An angle-dependent inverse-square term in three dimensions

(a) In polar coordinates in three dimensions, let K = −∇² − 4/r + V(θ)/r² with V = −4 cos θ + cos²θ + cos³θ (ħ²/2m = 1). Decide whether K is bounded below, and if so enclose its lowest energy E₀.
(b) As in (a), with V = −4 cos θ + 6 cos²θ + cos³θ.
(c) As in (a), with V = −4 cos θ + 10 cos²θ + cos³θ.

Bounds are rounded outwards (lower ones down, upper ones up). Gaps and percentages come from the rounded numbers as printed.

(a) Let Λ be the lowest level of the angular operator H = L² + V. The radial problem has Λ/r², so by Hardy's inequality K is bounded below if Λ > −1/4, and not if Λ < −1/4. The ground state of H has no node, so work among functions of θ alone. The angular Laplacian is Δψ = ψ″ + ψ′ cot θ, with weight sin θ. With c = cos θ ∈ [−1, 1], V = c³ + c² − 4c.

For real W(θ), integrating ‖ψ′ + Wψ‖² by parts gives H = A†A + U, with A = d/dθ + W and U = V + div W − W², where div W = W′ + W cot θ. As A†A ≥ 0, Λ ≥ inf U, and a number lies under U if the difference can be written with no negative term. With W = a sin θ, U = c³ + (a² + 1)c² + (2a − 4)c − a², and inf U is largest near a = 0.745. For W = (2/3) sin θ,
  div W = 4c/3 and W² = 4/9 − 4c²/9
  U = c³ + 13c²/9 − 8c/3 − 4/9
  U + 4/3 = c³ + 13c²/9 − 8c/3 + 8/9 = (c − 2/3)²(c + 1) + (16/9)(c − 1/2)² ≥ 0
so Λ ≥ −4/3 > −1.334.

Take ψ = 1 + c, so that ψ′ = −sin θ. Averaging over the normalized measure, ⟨cⁿ⁺²⟩/⟨cⁿ⟩ = (n + 1)/(n + 3) and odd moments vanish, so ⟨c²⟩ = 1/3 and ⟨c⁴⟩ = 1/5. Then
  norm = ⟨c² + 2c + 1⟩ = 1/3 + 1 = 4/3
  kinetic = ⟨−c² + 1⟩ = −1/3 + 1 = 2/3
  potential = ⟨c⁵ + 3c⁴ − c³ − 7c² − 4c⟩ = 3/5 − 7/3 = −26/15
and Λ ≤ (2/3 − 26/15)/(4/3) = −4/5 = −0.8.

So −1.334 ≤ Λ ≤ −0.800, a gap of 89% of Λ's distance from the Hardy limit (0.597). Numerically (uncertified) Λ ≈ −0.8467. On the same scale the lower bound misses it by 82%, and the upper by 7.8%. As Λ < −1/4, K is unbounded below: shrinking a state sends its energy to −∞.

(b) With c = cos θ ∈ [−1, 1], V = c³ + 6c² − 4c.

With W = (bc + a) sin θ, U = b²c⁴ + (2ab + 1)c³ + (a² − b² + 3b + 6)c² + (−2ab + 2a − 4)c − a² − b, and inf U is largest near a = 0.825 and b = −1.57. For W = (5/6 − 8c/5) sin θ,
  div W = −24c²/5 + 5c/3 + 8/5 and W² = −64c⁴/25 + 8c³/3 + 1679c²/900 − 8c/3 + 25/36
  U = 64c⁴/25 − 5c³/3 − 599c²/900 + c/3 + 163/180
  U − 4/5 = (64/25)(c² − 125c/384 − 1/5)² + 8369c²/96000 + 71/22500 ≥ 0
so Λ ≥ 4/5 = 0.8.

Take ψ = 1 + c/2 − c²/2, so that ψ′ = (c − 1/2) sin θ. Averaging over the normalized measure, ⟨cⁿ⁺²⟩/⟨cⁿ⟩ = (n + 1)/(n + 3) and odd moments vanish, so ⟨c²⟩ = 1/3, ⟨c⁴⟩ = 1/5 and ⟨c⁶⟩ = 1/7. Then
  norm = ⟨c⁴/4 − c³/2 − 3c²/4 + c + 1⟩ = 1/20 − 1/4 + 1 = 4/5
  kinetic = ⟨−c⁴ + c³ + 3c²/4 − c + 1/4⟩ = −1/5 + 1/4 + 1/4 = 3/10
  potential = ⟨c⁷/4 + c⁶ − 19c⁵/4 − 3c⁴/2 + 10c³ + 2c² − 4c⟩ = 1/7 − 3/10 + 2/3 = 107/210
and Λ ≤ (3/10 + 107/210)/(4/5) = 85/84 < 1.012.

So K is bounded below. Its Friedrichs extension has E₀ = −16/(1 + 2√(Λ + 1/4))², which increases with Λ: E₀ ≥ −16/(1 + 2√(21/20))² > −1.721 and E₀ ≤ −16/(1 + 2√(53/42))² < −1.517.

So −1.721 ≤ E₀ ≤ −1.517, a gap of 13% of the binding energy. Numerically (uncertified) E₀ ≈ −1.5787. On the same scale the lower bound misses it by 9.0%, and the upper by 3.9%.

(c) With c = cos θ ∈ [−1, 1], V = c³ + 10c² − 4c.

With W = (bc + a) sin θ, U = b²c⁴ + (2ab + 1)c³ + (a² − b² + 3b + 10)c² + (−2ab + 2a − 4)c − a² − b, and inf U is largest near a = 0.662 and b = −2.23. For W = (2/3 − 9c/4) sin θ,
  div W = −27c²/4 + 4c/3 + 9/4 and W² = −81c⁴/16 + 3c³ + 665c²/144 − 3c + 4/9
  U = 81c⁴/16 − 2c³ − 197c²/144 + c/3 + 65/36
  U − 33/20 = 81c⁴/16 − 2c³ − 197c²/144 + c/3 + 7/45 = (81/16)(c² − 16c/81 − 1/6)² + 79c²/648 + 43/2880 ≥ 0
so Λ ≥ 33/20 = 1.65.

Take ψ = 1 + c/3 − 2c²/3, so that ψ′ = (4c/3 − 1/3) sin θ. Averaging over the normalized measure, ⟨cⁿ⁺²⟩/⟨cⁿ⟩ = (n + 1)/(n + 3) and odd moments vanish, so ⟨c²⟩ = 1/3, ⟨c⁴⟩ = 1/5 and ⟨c⁶⟩ = 1/7. Then
  norm = ⟨4c⁴/9 − 4c³/9 − 11c²/9 + 2c/3 + 1⟩ = 4/45 − 11/27 + 1 = 92/135
  kinetic = ⟨−16c⁴/9 + 8c³/9 + 5c²/3 − 8c/9 + 1/9⟩ = −16/45 + 5/9 + 1/9 = 14/45
  potential = ⟨4c⁷/9 + 4c⁶ − 67c⁵/9 − 88c⁴/9 + 113c³/9 + 22c²/3 − 4c⟩ = 4/7 − 88/45 + 22/9 = 334/315
and Λ ≤ (14/45 + 334/315)/(92/135) = 324/161 < 2.013.

So K is bounded below. Its Friedrichs extension has E₀ = −16/(1 + 2√(Λ + 1/4))², which increases with Λ: E₀ ≥ −16/(1 + 2√(19/10))² > −1.134 and E₀ ≤ −16/(1 + 2√(1457/644))² < −0.995.

So −1.134 ≤ E₀ ≤ −0.995, a gap of 13% of the binding energy. Numerically (uncertified) E₀ ≈ −1.0363. On the same scale the lower bound misses it by 9.4%, and the upper by 4.0%.